Cutting a cube into fragments: lower bounds in the extended Hubbard model

The eight sites have one orbital each, and the 12 bonds are 1–2–3–4, 5–6–7–8, 1–4, 1–5, 2–6, 3–7, 4–8 and 5–8. The Hamiltonian is H = −t Σ hᵢⱼ + U Σ nᵢ↑nᵢ↓ + V Σ (nᵢ − 1)(nⱼ − 1), where hᵢⱼ = Σσ (c†ᵢσ cⱼσ + h.c.) hops along a bond. Here t = 1, U = 8 and V = 2 on the bonds, so energies are in units of t.

We bound E₀, the lowest energy of this finite lattice model with four electrons, using interacting pieces of at most six sites.

Bounds are rounded outwards (lower ones down, upper ones up). Gaps and percentages come from the printed numbers.

From above, the best determinant found, which breaks spin symmetry with |n↑ − n↓| up to 0.85, gives −2.711 and a Lanczos vector of spin 0 over 784 determinants gives E₀ ≤ −3.310, with a hopping energy of −6.18. For a lower bound, put xᵢ = nᵢ − 1 and qᵢ = xᵢ²/2. Since Σxᵢ = −4, the on-site terms equal 8Σqᵢ − 16, and any multiple μ(Σxᵢ + 4) can be subtracted. If H is cut into pieces, E₀ is at least the sum of their lowest eigenvalues, each taken over all electron numbers N and spins S (Anderson's bound).

Start with the bonds. Each term is shared equally among those of the 12 pieces that contain it. Here μ = −6.6, which leaves a constant of 10.4. Like pieces share a row.

piece | how many | N, S | energy ≥
−h₁₂ + (8/3)(q₁ + q₂) + 2.2(x₁ + x₂) + 2x₁x₂ | 12 | 1, 1/2 | −1.867

So E₀ ≥ 10.4 − 12×1.867 = −12.004.

The next table tunes the shares, then adds a free-electron piece that spans the whole graph (its minimum is −Σ|one-electron levels|), and then lets overlapping pieces trade terms Sᵢ·Sⱼ, xᵢxⱼ and longer hops that cancel in the sum. Each entry has its own tuned μ.

pieces | how many | sites in each | equal | tuned | free piece | trades | gap/hopping energy | seconds
bonds | 12 | 2 | −12.01 | −12.01 | −8.01 | −8.01 | 76% | 0.1
stars (a site and its neighbours) | 8 | 4 | −15.81 | −6.17 | −5.07 | −4.89 | 26% | 0.2
connected triples | 24 | 3 | −10.49 | −7.35 | −6.46 | −6.40 | 50% | 0.1
squares | 6 | 4 | −7.17 | −7.17 | −6.42 | −6.27 | 48% | 0.2
connected sets of four | 38 | 4 | −10.35 | −6.17 | −5.07 | −4.89 | 26% | 0.9
fused squares (joined in pairs where they share a bond) | 12 | 6 | −5.28 | −4.34 | −4.34 | −4.02 | 11% | 3.7

For the fused squares, the three steps remove 48%, 0% and 16% of the equal shares' gap.

Here is a whole certificate on the fused squares, with the shares from the column “trades” rounded. Here μ = −7.47, which leaves a constant of 13.88. One piece is left with no terms. Copies are images under the symmetries of H. A piece's slack is its mean in the symmetry-averaged trial state less its bound.

piece | copies | N, S | energy ≥ | slack
−0.22h₁₂ + 0.03(h₁₃ + h₁₆ + h₂₄ + h₂₅) − 0.13(h₁₄ + h₁₅ + h₂₃ + h₂₆ + h₃₄ + h₅₆) − 0.06(h₃₆ + h₄₅) + (107/75)(q₁ + q₂) + 0.62(q₃ + q₄ + q₅ + q₆) + 1.53(x₁ + x₂) + 0.48(x₃ + x₄ + x₅ + x₆) + 0.7x₁x₂ + 0.06(x₁x₃ + x₁x₆ + x₂x₄ + x₂x₅) + 0.33(x₁x₄ + x₁x₅ + x₂x₃ + x₂x₆) − 0.01(x₃x₄ + x₅x₆) − 0.12(x₃x₆ + x₄x₅) + 0.06S₁·S₂ − 0.01(S₁·S₃ + S₁·S₆ + S₂·S₄ + S₂·S₅) − 0.03(S₁·S₄ + S₁·S₅ + S₂·S₃ + S₂·S₆) + 0.03(S₃·S₄ + S₅·S₆) + 0.02(S₃·S₆ + S₄·S₅) | 12 | 3, 1/2 | −1.499 | 0.066

So E₀ ≥ 13.88 − 12×1.499 = −4.108. The best entry in the table of all the cuts gives −4.02 ≤ E₀ ≤ −3.310.